A moment hierarchy for Fe₇V as a sulfide-bridged trigonal prism with both ends capped

Sites 1, 5, 6, 7 are Fe³⁺ (s = 5/2); sites 2, 3, 4 are Fe²⁺ (s = 2); site 8 is V³⁺ (s = 1). H = Σ J Sᵢ·Sⱼ over 15 bonds (model values, cm⁻¹):
J = 300 on 5–6, 5–7, 5–8, 6–7, 6–8, 7–8
J = 200 on 1–2, 1–3, 1–4
J = 100 on 2–3, 2–4, 2–5, 3–4, 3–6, 4–7
It has 486,000 states and 6 site symmetries. Enclose its ground-state energy E₀.

Bounds, including those in the coupled state's steps, are rounded outwards (lower ones down, upper ones up). Gaps and percentages come from the printed bounds.

Luttinger–Tisza. As a matrix, J + diag(μ) ⪰ 0 for μ = 296 on {1}, 248 on {2,3,4}, 368 on {5,6,7} and 375 on {8}. Then H + ½Σ μSᵢ² is a sum of squares, and E₀ ≥ −½Σ μ s(s+1) = −½(296×8.75 + 3×248×6 + 3×368×8.75 + 375×2) ≥ −8732.0. With s² instead, unentangled states have ⟨H⟩ ≥ −6050.5.

Or split H into solvable pieces and their symmetry images, and add up the minima. S(A) sums the spins on the sites A:
  50 S(1,2,3,4)² ≥ 50×(1/2)×(3/2) = 37.5
  150 S(5,6,7,8)² ≥ 150×(1/2)×(3/2) = 112.5
  100 S₂·S(1,5) ≥ −100×2×(5 + 1) = −1200; likewise S₃·S(1,6) and S₄·S(1,7)
Pairs in several pieces get their full J: 2×100 = 200 on 1–2 (and pairs equivalent by symmetry). Subtract the squares' s(s+1) terms, 500×8.75 + 150×6 + 150×2 = 5575. So E₀ ≥ 37.5 + 112.5 − 3×1200 − 5575 = −9025. Luttinger–Tisza's optimum would make 150 S(5,6,7,8)² ≈ 19, below its minimum.

From above, couple spins of sizes a and b to c (a ⊗ b → c), step by step. In a coupled state Sᵢ acts as gᵢS(A) (projection theorem), with g = 1 at first. Joining A to B adds the energy K times the product S(A)·S(B), where K = Σ J gᵢgⱼ over the bonds between them:
  Align S(2,7) to 9/2: g = 4/9 for s = 2 and 5/9 for s = 5/2.
  Align S(4,5) to 9/2: g = 4/9 for s = 2 and 5/9 for s = 5/2.
  S₆ with S₈, 5/2 ⊗ 1 → 3/2: product (3.75 − 8.75 − 2)/2 = −3.5, K = 300, energy −1050; g scales by (8.75 − 3.5)/3.75 = 7/5 and −2/5.
  S₁ with S(6,8), 5/2 ⊗ 3/2 → 4: product (20 − 8.75 − 3.75)/2 = 3.75, K = 0, energy 0; g scales by (8.75 + 3.75)/20 = 5/8 and 3/8.
  S(1,6,8) with S₃, 4 ⊗ 2 → 2: product (6 − 20 − 6)/2 = −10, K = 200×(5/8) + 100×(21/40) = 177.5, energy −1775; g scales by (20 − 10)/6 = 5/3 and −2/3.
  S(1,3,6,8) with S(2,7), 2 ⊗ 9/2 → 9/2: product (24.75 − 6 − 24.75)/2 = −3, K = 200×(4/9)×(25/24) + 100×(−2/3)×(4/9) + 300×(5/9)×(7/8) + 300×(−1/4)×(5/9) = 9025/54, energy −9025/18; g scales by (6 − 3)/24.75 = 4/33 and 29/33.
  S(1,2,3,6,7,8) with S(4,5), 9/2 ⊗ 9/2 → 0: product (0 − 24.75 − 24.75)/2 = −24.75, K > 162.3830, energy < −4018.97.
So E₀ ≤ −1050 − 1775 − 9025/18 − 4018.97 < −7345.3, with S = 0.

Matrix-product states of spin 0 keeping 10, 30 and 70 multiplets (2 s) certify E₀ ≤ −7608.7, −7678.1 and −7678.6. From below, minimize ⟨H⟩ over moments that obey ⟨O†O⟩ ≥ 0 for O in a growing span of operators, and two commutator conditions that any ground state meets. Quadratics are Sᵢ·Sⱼ, Sᵢ×Sⱼ and the symmetric traceless tensors SᵢᵃSⱼᵇ (also with i = j). Gaps are relative to the best trial energy, −7678.6:
  the identity and the 8 spins, which is Luttinger–Tisza with the best μ (9 moments, <0.1 s): E₀ ≥ −8719.3, gap 14%
  + quadratics on the 15 bonds (78 moments, <0.1 s): E₀ ≥ −7923.2, gap 3.2%
  + quadratics on 27 pairs within distance 2 (100 moments, 0.2 s): E₀ ≥ −7853.3, gap 2.3%
  + quadratics on all 28 pairs (100 moments, 0.2 s): E₀ ≥ −7841.6, gap 2.1%
  + ⟨[H, Sᵢ·Sⱼ×Sₖ]⟩ = 0 (100 moments, 0.1 s): E₀ ≥ −7838.3, gap 2.1%
  + ⟨[O†, [H, O]]⟩ ≥ 0 (100 moments, 0.8 s): E₀ ≥ −7816.5, gap 1.8%
  + Sᵢ(Sⱼ·Sₖ) and Sᵢ·Sⱼ×Sₖ on connected sites (551 moments, 2 s): E₀ ≥ −7717.0, gap 0.50%
So −964.63 ≤ E₀/8 ≤ −959.82. Entanglement gains at least −6050.5 + 7678.6 = 1628.1 cm⁻¹, and the enclosure's width, 38.4, is 2.4% of that.

The quadratics gain 877.7 in reaching −7841.6. That bound falls to −7949.0 (12% of the gain lost) without Sᵢ·Sⱼ, falls to −8621.7 (89% of the gain lost) without Sᵢ×Sⱼ and falls to −7848.3 (under 1% of the gain lost) without the tensors.

Uncertified mean ⟨Sᵢ·Sⱼ⟩ in the last relaxation (trial state in brackets), for 25 of the 28 pairs:
  distance 1: −3.68 (−3.41) on 3 pairs like 1–2, −0.28 (−0.66) on 3 pairs like 2–3, −5.07 (−5.19) on 3 pairs like 2–5, −3.54 (−3.47) on 3 pairs like 5–6, −0.80 (−0.84) on 3 pairs like 5–8
  distance 2: 1.12 (1.25) on 3 pairs like 1–5, 1.44 (1.48) on 6 pairs like 2–6
  distance 3: −2.11 (−2.30) on 1–8
The pieces' gap of 18% arises as the trial state's unrounded correlations give 50 S(1,2,3,4)² ≈ 119 against 37.5, 150 S(5,6,7,8)² ≈ 356 against 112.5 and 100 S₂·S(1,5) ≈ −860 against −1200.

With ⟨H⟩ at most the trial energy, quadratics and commutators certify that in any ground state ⟨Sᵢ·Sⱼ⟩, averaged over the 3 pairs like 2–3, is in [−1.27, 1.35], which leaves its sign open. Likewise S(S+1) ≤ 5.5, so the total spin is at most 1.